Adsorbed layer on the square lattice, with a hard core, V₃ and V₄

The infinite square lattice consists of the integer points (x, y), with metric R² = x² + y². Each site has an occupation n = 0 or 1, and H = Σ V nᵢnⱼ, counting each pair once, with couplings labelled by symmetry class. No two particles may form a pair of class 1. The particles model adatoms on the hollow sites of an fcc(100) face, ignoring any lower symmetry of the substrate.

class | R² | example | pairs per site
1 | 1 | (0,0) to (1,0) | 2
3 | 4 | (0,0) to (2,0) | 2
4 | 5 | (0,0) to (2,1) | 4

Bound the least energy per site E₀ at each coverage θ from 0 to close packing, for (V₃, V₄) = (4, 1), (−6, −5) and (4, −1).

With spatial averages θ = ⟨n⟩ and P = ⟨nᵢnⱼ⟩, the energy per site is E = 2V₃P₃ + 4V₄P₄. An inequality that holds in every state of a small cluster can be averaged over all the cluster's symmetry images. That makes it a linear constraint on these moments in any configuration, periodic or not. Below, a, b, c, … are the values on a cluster's sites, in order, and brackets give the classes of their pairs. Coexisting domains of two structures attain the chord between their points (θ, E). Kanamori's method proves a chord to be E₀ by writing E minus the chord as a sum of nonnegative terms.

For (4, 1), E = 8P₃ + 4P₄. A search of periodic cells suggests these structures, with moments (θ, P₃, P₄):
I: the empty lattice; (0, 0, 0); E = 0
II: particles only where x − y ≡ 0 mod 4 (4-site cell); (1/4, 0, 0); E = 0
III: particles only where x − y ≡ 0 mod 3 (3-site cell); (1/3, 0, 1/6); E = 2/3
IV: particles only where x + y ≡ 0 mod 2 (2-site √2×√2 cell); (1/2, 1/2, 0); E = 4

Chord I–II is exact, as E = 8P₃ + 4P₄ ≥ 0.
On the 4-site cluster a (−1,0), b (0,0), c (1,0), d (0,2) [ab, bc excluded; ac, bd in class 3; ad, cd in 4], the integer N = a+b+c+d has ⟨N⟩ = 4θ and ⟨N²⟩ = 4θ + 4P₃ + 4P₄, so (N−1)(N−2) ≥ 0 gives L₁ = 1 − 4θ + 2P₃ + 2P₄ ≥ 0.
Chord II–III is exact, as E − (8θ − 2) = 2L₁ + 4P₃ ≥ 0.
On the straight row a (0,0), b (1,0), c (2,0) [ab, bc excluded; ac in 3], (a+b+c−1)(a+b+c−2) ≥ 0 gives L₂ = 1 − 3θ + P₃ ≥ 0.
Chord III–IV is exact, as E − (20θ − 6) = 2L₁ + 4L₂ ≥ 0.
On (0,0), (1,0) [excluded], L₃ = ⟨(1−a)(1−b)⟩ = 1 − 2θ ≥ 0.
Also 1/2 − θ = (1/2)L₃, so IV is close-packed.

So at chemical potential μ the ground state has θ = 1/4 for 0 < μ < 8 and θ = 1/3 for 8 < μ < 20. A linear program at fixed θ also bounds E₀, starting from the range that the one-site moment leaves each term alone (Fréchet's inequalities). The table gives its bound at the θ of II, III and IV as larger clusters are admitted, and the worst gap there, relative to |E| = 4 of IV.

θ | 1/4 | 1/3 | 1/2 | gap
each term alone (Fréchet) | 0 | 0 | 0 | 100%
plus L on ≤ 2 sites | 0 | 0 | 0 | 100%
plus L on ≤ 3 sites | 0 | 0 | 4 | 17%
plus L on ≤ 4 sites | 0 | 2/3 | 4 | 0

For (−6, −5), E = −12P₃ − 20P₄. The candidates are:
I: θ = 0, E = 0
V: particles only where 2x + y ≡ 0 mod 4 (4-site cell); (1/4, 1/8, 1/8); E = −4
IV: θ = 1/2, E = −6

On (0,0), (2,0), (0,1) [ac excluded; ab in 3; bc in 4], (a−b+c)(a−b+c−1) ≥ 0 gives L₄ = θ − P₃ − P₄ ≥ 0.
On a (−1,−1), b (0,0), c (1,0), d (0,1) [bc, bd excluded; ab, cd in a further class 2, with R² = 2; ac, ad in 4], N = b+c+d−a has ⟨N⟩ = 2θ and ⟨N²⟩ = 4θ − 4P₄, so N(N−1) ≥ 0 gives L₅ = θ − 2P₄ ≥ 0.
Chord I–V is exact, as E + 16θ = 12L₄ + 4L₅ ≥ 0.
On a (0,0), b (1,0), c (0,1), d (1,1), e (2,1), f (1,2), g (2,2), add these lines, whose means follow the arrows:
  a + g − 2d → 0
  −2(bf + ce) → −4P₃
  −3(ae + af + bg + cg) → −12P₄
  3(bc + ef) − (ad + dg) − 2(be + cf) → 0, in class 2
Over 29 allowed states the least sum is −2, so L₆ = 1 − 2P₃ − 6P₄ ≥ 0.
Chord V–IV is exact, as E − (−8θ − 2) = 8L₄ + 2L₆ ≥ 0.
So θ = 1/4 for −16 < μ < −8.

For (4, −1), E = 8P₃ − 4P₄. The candidates are:
I: θ = 0, E = 0
III: θ = 1/3, E = −2/3
IV: θ = 1/2, E = 4

Chord I–III is exact, as E + 2θ = 2L₅ + 8P₃ ≥ 0.
Chord III–IV is exact, as E − (28θ − 10) = (28/3)L₂ + (2/3)L₆ ≥ 0.
So θ = 1/3 for −2 < μ < 28.

The searches whose results were kept took 0.7 s.